A waveguide of width 2 with three bulges

x | 0 | 3 | 4 | 6 | 7 | 13 | 17 | 18
ceiling | 2 | 3 | 3 | 2 | 3 | 2 | 3 | 2
floor | 0 | −1 | −1 | 0 | −1 | 0 | −1 | 0

Two hard walls run straight between these heights, and level beyond them. Bound the eigenvalues λₙ of −∇² below the continuum.

Bounds are rounded outwards (lower ones down, upper ones up), and all levels with the potential V are rounded down. Gaps and percentages come from the printed numbers.

The continuum's edge is π²/4 = 2.467401. A cross-section of width w costs at least V = π²/w², so the lowest level of −f″ + Vf is a lower bound. Trial states f(x) times the local transverse ground state instead see W = V + (π²(a² + ab + b²)/3 + (a − b)²/4)/w², where a and b are the floor's and ceiling's slopes. So every level of −f″ + Wf is an upper bound (Born–Huang).

x | w | a, b | Ww²
0 to 3 | 2 to 4 | −1/3, 1/3 | 28π²/27 + 1/9 = 10.35
3 to 4 | 4 | 0, 0 | π² = 9.870
4 to 6 | 4 to 2 | 1/2, −1/2 | 13π²/12 + 1/4 = 10.94
6 to 7 | 2 to 4 | −1, 1 | 4π²/3 + 1 = 14.16
7 to 13 | 4 to 2 | 1/6, −1/6 | 109π²/108 + 1/36 = 9.989
13 to 17 | 2 to 4 | −1/4, 1/4 | 49π²/48 + 1/16 = 10.14
17 to 18 | 4 to 2 | 1, −1 | 4π²/3 + 1 = 14.16

At the energy edge − κ², the solution that decays on the left starts with f′/f = κ. By Sturm, a level lies lower exactly if f has a node or ends with f′/f < −κ. In unit steps, integrate with each step's least V at κ = 1.3, and with its largest W at κ = 1.1. The integration carries unrounded values.

to x | w there | least V | f′/f | largest W | f′/f
1 | 8/3 | 1.388 | 0.867 | 2.587 | 1.148
2 | 10/3 | 0.888 | 0.530 | 1.455 | 0.642
3 | 4 | 0.617 | 0.231 | 0.931 | 0.159
4 | 4 | 0.617 | 0.049 | 0.617 | −0.552
5 | 3 | 0.617 | −0.114 | 1.216 | −1.349
6 | 2 | 1.097 | 0.195 | 2.736 | −4.7
7 | 4 | 0.617 | 0.021 | 3.540 | node
8 | 11/3 | 0.617 | −0.146 | 0.743 | –
9 | 10/3 | 0.734 | −0.223 | 0.899 | –
10 | 3 | 0.888 | −0.147 | 1.110 | –
11 | 8/3 | 1.097 | 0.164 | 1.405 | –
12 | 7/3 | 1.388 | 0.593 | 1.835 | –
13 | 2 | 1.813 | 0.950 | 2.497 | –
14 | 5/2 | 1.579 | 0.904 | 2.534 | –
15 | 3 | 1.097 | 0.656 | 1.622 | –
16 | 7/2 | 0.806 | 0.415 | 1.126 | –
17 | 4 | 0.617 | 0.170 | 0.828 | –
18 | 2 | 0.617 | 0.0004 | 3.540 | –

The first ends above −1.3 with no node, so no level is below 0.7774. The second has a node, so λ₁ ≤ 1.258. These and finer steps give these levels, where with V only the first is a bound:

step | levels with V | with W
1 | 0.7951, 0.9891, 1.036, 1.397, 1.690, 1.856, 2.198 | 1.249, 1.323, 1.629, 2.132, 2.308
1/4 | 0.9269, 1.063, 1.156, 1.587, 1.846, 2.037, 2.3838 | 1.080, 1.175, 1.359, 1.851, 2.034, 2.333
1/32 | 0.9681, 1.091, 1.202, 1.653, 1.897, 2.105, 2.4435 | 1.040, 1.141, 1.300, 1.776, 1.971, 2.243

Cutting off a lead 1.5 widths down with a Robin wall of coefficient κ leaves a tail that costs at least its threshold minus κ². So λₙ is at least the smaller of that and the cut region's n-th level, which finite elements bound by Lehmann–Goerisch. The same functions, with tails that decay at the rate κ, give upper bounds. Binding is the edge minus the upper bound.

n | κ | lower | upper | binding/edge | gap/binding
1 | 1.202 | 1.02158 | 1.02160 | 58.6% | 0.0014%
2 | 1.158 | 1.12580 | 1.12581 | 54.4% | 0.00075%
3 | 1.094 | 1.27011 | 1.27012 | 48.5% | 0.00084%
4 | 0.8559 | 1.73460 | 1.73463 | 29.7% | 0.0041%
5 | 0.7196 | 1.94945 | 1.94947 | 21.0% | 0.0039%
6 | 0.5234 | 2.19337 | 2.19339 | 11.1% | 0.0073%

Neumann cuts at x = 0 and 18 leave level 7 at or above 2.501, so exactly six levels lie below the edge. Of the binding energies of the first six, in steps of 1/32, V gives 104%, 103%, 106%, 111%, 110% and 132%, and W gives 99%, 99%, 98%, 94%, 96% and 82%. The stepped V also has one spurious level.